Ground-state conditions on ⟨ZZ⟩ for the spin-1/2 XXZ model in a field on the stacked maple-leaf lattice, J = (0.4, 0.5, 0.3, 1), Δ = 0.5, h = 2.5

Spins 1/2 with Pauli matrices X, Y, Z sit on the infinite stacked maple-leaf lattice (identical layers directly above each other). Its 3D cell has six sites (A1 to A6), and A4(0,−1,0) is A4 shifted by (0,−1,0) cells. Each cell's 21 bonds form four symmetry classes:
class 1, J₁ = 0.4: A1–A2, A1–A5, A2–A5, A3–A4, A3–A6, A4–A6 (in a layer, making triangles)
class 2, J₂ = 0.5: A1–A4(0,−1,0), A2–A6, A3–A5(−1,0,0) (in a layer, making dimers)
class 3, J₃ = 0.3: A1–A3(1,0,0), A1–A6(0,−1,0), A2–A3, A2–A4(0,−1,0), A4–A5(−1,0,0), A5–A6 (in a layer, making hexagons)
class 4, J₄ = 1: A1–A1(0,0,1), A2–A2(0,0,1), A3–A3(0,0,1), A4–A4(0,0,1), A5–A5(0,0,1), A6–A6(0,0,1) (between layers, making chains)
H = Σ J (XᵢXⱼ + YᵢYⱼ + Δ ZᵢZⱼ) − h Σ Zᵢ counts each bond once, with Δ = 0.5 and h = 2.5. Bound z₃, the mean of ⟨ZZ⟩ over the class-3 bonds, from both sides, for every periodic state that has the least energy per site, e.

Bounds and ranges are rounded outwards (lower ends down, upper ends up), and a tiny safety margin can shift even round values. Widths and percentages come from the printed numbers.

Let t₁, t₂, t₃, t₄ be the means of ⟨XX + YY⟩ over each class, z₁, z₂, z₃, z₄ those of ⟨ZZ⟩ over each class and m that of ⟨Z⟩ over the sites. Then e = 0.4 t₁ + 0.25 t₂ + 0.3 t₃ + t₄ + 0.2 z₁ + 0.125 z₂ + 0.15 z₃ + 0.5 z₄ − 2.5 m. Averaged over spin rotations about z, a bond has ⟨XX⟩ = ⟨YY⟩ = t/2. A ground state is stationary, ⟨[H, O]⟩ = 0 for any local O. It is also stable, ⟨P†[H, P]⟩ ≥ 0, as no local operator P can lower its energy (Bratteli–Kishimoto–Robinson). Both conditions are linear in the state, so they survive averaging over symmetries.

Call A1 site 0 and its neighbours A2, A5, A4(0,−1,0), A3(1,0,0), A6(0,−1,0), A1(0,0,1), A1(0,0,−1) sites 1 to 7. Then
  [H, X₀]/2i = −2.5 Y₀ + 0.2 Y₀Z₁ + 0.2 Y₀Z₂ + 0.25 Y₀Z₃ + 0.15 Y₀Z₄ + 0.15 Y₀Z₅ + 0.5 Y₀Z₆ + 0.5 Y₀Z₇ − 0.4 Z₀Y₁ − 0.4 Z₀Y₂ − 0.5 Z₀Y₃ − 0.3 Z₀Y₄ − 0.3 Z₀Y₅ − Z₀Y₆ − Z₀Y₇
  [H, Y₀]/2i = 2.5 X₀ − 0.2 X₀Z₁ − 0.2 X₀Z₂ − 0.25 X₀Z₃ − 0.15 X₀Z₄ − 0.15 X₀Z₅ − 0.5 X₀Z₆ − 0.5 X₀Z₇ + 0.4 Z₀X₁ + 0.4 Z₀X₂ + 0.5 Z₀X₃ + 0.3 Z₀X₄ + 0.3 Z₀X₅ + Z₀X₆ + Z₀X₇
For P = aX₀ + ibY₀, stability reads a²(2.5 m − 0.4 z₁ − 0.25 z₂ − 0.3 z₃ − z₄ − 0.4 t₁ − 0.25 t₂ − 0.3 t₃ − t₄) + 2ab(−2.5 + 1.95 m) + b²(2.5 m − 0.4 z₁ − 0.25 z₂ − 0.3 z₃ − z₄ − 0.4 t₁ − 0.25 t₂ − 0.3 t₃ − t₄) ≥ 0 for all real a and b. In particular a = ±b gives 8.9 m − 0.8 z₁ − 0.5 z₂ − 0.6 z₃ − 2z₄ − 0.8 t₁ − 0.5 t₂ − 0.6 t₃ − 2t₄ − 5 ≥ 0 and 1.1 m − 0.8 z₁ − 0.5 z₂ − 0.6 z₃ − 2z₄ − 0.8 t₁ − 0.5 t₂ − 0.6 t₃ − 2t₄ + 5 ≥ 0.

Any state bounds e from above. These repeat a unit along the given cell vectors, perhaps with commuting or disjoint gates on top, so that interval arithmetic can evaluate them on the infinite lattice.
optimized unit | repeated by | e ≤
24 unentangled spins | (1,2,0) (1,0,1) (0,0,2) | −2.1020
24 spins with 84 commuting gates exp(−iθSᶻSᶻ), one a bond, in local axes | (1,2,0) (1,0,1) (0,0,2) | −2.2534
one 16-site and one 8-site cluster | (1,1,−2) (1,0,1) (0,1,1) | −2.2028
one 14-site and one 10-site cluster joined by five 4-site and two 2-site gates | (1,2,0) (1,0,1) (0,0,2) | −2.2660

The matrix ⟨P†Q⟩ over any list of operators is positive semidefinite in every state. A ground state averaged over symmetries keeps its energy, so entries can be equated under translations and 12 point operations, and many vanish or coincide by spin symmetries and time reversal. Optimizing over the remaining entries, or moments, is a semidefinite program, whose dual certificate is verified in interval arithmetic. The list is centred on A1, with 1 included, and reach is the sum of an operator's sites' distances from the centre, in bonds. This positivity uses X, Y, Z to reach 2 (87); H's own bond strings to reach 2 (33); other Pauli strings on bonds to reach 2 (66). Stability uses X, Y, Z to reach 1 (24); bond strings to reach 1 (63). The equations come from those short products O of two listed operators whose commutator needs no new moment. Each row minimizes and maximizes z₃, and also e where no trial energy is assumed.
row | constraints | moments | equations | z₃ | width, of the possible 2 | e | seconds for z₃
1 | positivity, and e at most the unentangled state's | 673 | 0 | −0.486 to 0.663 | 57% | ≥ −2.5081 | 0.8
2 | positivity, and e at most the best trial state's | 673 | 0 | −0.347 to 0.534 | 44% | ≥ −2.5081 | 0.9
3 | positivity and stationarity, with no trial state | 673 | 12 | −1.000 to 1.000 | 100% | −2.5078 to 3.4751 | 0.5
4 | row 3, and stability for P on one site | 673 | 12 | −0.701 to 1.000 | 85% | −2.5078 to −1.5249 | 0.9
5 | row 3, and stability for sums of one-site operators | 673 | 12 | −0.635 to 0.914 | 77% | −2.5078 to −1.5249 | 0.9
6 | row 5, with bond strings in those sums | 1119 | 46 | −0.584 to 0.829 | 71% | −2.5078 to −1.5701 | 3
7 | row 6 without stationarity | 1119 | 0 | −0.584 to 0.830 | 71% | −2.5080 to −1.5701 | 2
8 | row 6, and e at most the best trial state's | 1119 | 46 | −0.345 to 0.518 | 43% | ≥ −2.5078 | 3
9 | row 8 with longer lists | 3091 | 58 | −0.287 to 0.478 | 38% | ≥ −2.4625 | 31

Row 9 takes X, Y, Z to reach 3 (222); H's own bond strings to reach 3 (135) for positivity. The trial energy alone (row 2) leaves a window of 0.881, stability and stationarity alone (row 6) leave 1.413, and together (row 8) they leave 0.863. With no wavefunction at all, the conditions prove e ≤ −1.5701, which is weaker than even the unentangled state.

The rows' certificates aren't printed. Row 9 gives the best lower bound on e, and a trial state the best upper one. So −2.4625 ≤ e ≤ −2.2660, which is 0.1640 to 0.3605 below the unentangled state's −2.1020.
The result is −0.287 ≤ z₃ ≤ 0.478, from row 9. The unentangled state has 0.264, and the best trial state has 0.155. Row 8 also bounds other symmetry-averaged means:
mean | proved range
t₁ | −0.618 to 0.548
t₂ | −1.238 to 0.719
t₃ | −1.061 to 0.591
XX on A1–A2(0,0,1) (2 steps apart) | −0.296 to 0.335
XX on A1–A3(1,0,1) (2 steps apart) | −0.335 to 0.544
XX on A1–A4(1,−1,0) (3 steps apart) | −0.838 to 0.836

At other fields, row 6 needs no trial state to give:
h | z₃ | e | width of e's range, relative to its lower end
1 | −0.851 to 0.788 | −2.0971 to −0.7027 | 66%
1.5 | −0.823 to 0.805 | −2.1919 to −0.8841 | 60%
2 | −0.740 to 0.813 | −2.3288 to −1.1753 | 50%
3 | −0.390 to 0.877 | −2.7292 to −2.0249 | 26%
3.5 | −0.182 to 0.987 | −2.9881 to −2.5249 | 16%
4.5 | 0.252 to 1.000 | −3.6071 to −3.5249 | 2.3%